Thermal magnetization of the spin-½ transverse-field Ising antiferromagnet on the sawtooth chain at T = 2

The infinite sawtooth chain has sites A and B in each cell (x). With a bare letter meaning cell 0, the bonds of type 1 are the translates of A–B and A–B(−1); those of type 2 are the translates of A–A(1). Each site has Pauli matrices X, Y, Z, and H is the sum of XᵢXⱼ over bonds of type 1, (1/4) XᵢXⱼ over bonds of type 2 and −Zᵢ over sites. Bound ⟨Z₁⟩, where spin 1 is on A, in any equilibrium state at temperature T = 2 that has all of H's symmetries.

Bounds are rounded outwards (lower ones down, upper ones up), unless marked "about". Gaps come from the printed numbers.

In equilibrium no local operator a can lower the free energy, which gives the energy–entropy balance ⟨a†[H,a]⟩/T ≥ ⟨a†a⟩ ln(⟨a†a⟩/⟨aa†⟩). The right side is convex, and so at least its tangent (1 + t)⟨a†a⟩ − c⟨aa†⟩ whenever c ≥ eᵗ.

Number the nearby sites 2 = B, 3 = B(−1), 4 = A(1), 5 = A(−1). Then [H, X₁] = −2iY₁ and [H, Z₁] = −2iY₁X₂ − 2iY₁X₃ − (1/2)iY₁X₄ − (1/2)iY₁X₅, and so on. Symmetry, with complex conjugation, reduces the averages needed below to m₁ = ⟨Z₁⟩, m₂ = ⟨X₁X₂⟩ and m₃ = ⟨X₁X₄⟩. Each inequality is scaled to whole numbers.

For a lower bound:
a = X₁ + iY₁ has ⟨a†a⟩ = 2 − 2m₁, ⟨aa†⟩ = 2 + 2m₁ and ⟨a†[H,a]⟩ = −4 + 4m₁ − 4m₂ − m₃, and with t = −1/8, c = 23/26 gives −103 + 287m₁ − 104m₂ − 26m₃ ≥ 0.
The positive operator (1 + X₂X₄)(1 + X₁X₄) gives 1 + 2m₂ + m₃ ≥ 0.
Added with weights 1, 25, these make −78 + 287m₁ − 54m₂ − m₃ ≥ 0. As no m exceeds 1 in size, m₁ ≥ 23/287, about 0.080.

For an upper bound:
a = X₁ − iY₁ has ⟨a†a⟩ = 2 + 2m₁, ⟨aa†⟩ = 2 − 2m₁ and ⟨a†[H,a]⟩ = 4 + 4m₁ − 4m₂ − m₃, and with t = 3/2, c = 9/2 gives 12 − 24m₁ − 4m₂ − m₃ ≥ 0.
The positive operator (1 + X₂X₄)(1 + X₁X₄) gives 1 + 2m₂ + m₃ ≥ 0.
Added with weights 1, 1, these make 13 − 24m₁ − 2m₂ ≥ 0. As no m exceeds 1 in size, m₁ ≤ 5/8.

Imposing this for every a on k connected sites, at 12 equally spaced t up to ±2.2, with stationarity and positive density matrices on k + 1 sites, is a semidefinite program. Gaps are relative to a 14-site cluster's uncertified 0.41.
k | shapes of k sites | unknown averages | m₁ ≥ | m₁ ≤ | gap | time
1 | 2 | 8 | 0.175 | 0.637 | 113% | 0.2 s
2 | 2 | 39 | 0.283 | 0.531 | 60% | 0.2 s
3 | 4 | 183 | 0.347 | 0.471 | 30% | 3 s

At k = 3, the range is [−0.987, 0.986] without the balance inequalities, [0.344, 0.755] with only the negative t, [0.250, 0.472] with only the positive t, and [0.342, 0.481] with four t up to ±1.8. Leaving out stationarity gives [0.317, 0.502]. At other temperatures, with the t spaced to suit, it is [0.115, 0.130] at T = 8, [0.210, 0.259] at T = 4, [0.492, 0.694] at T = 1 and [0.597, 0.801] at T = 1/2.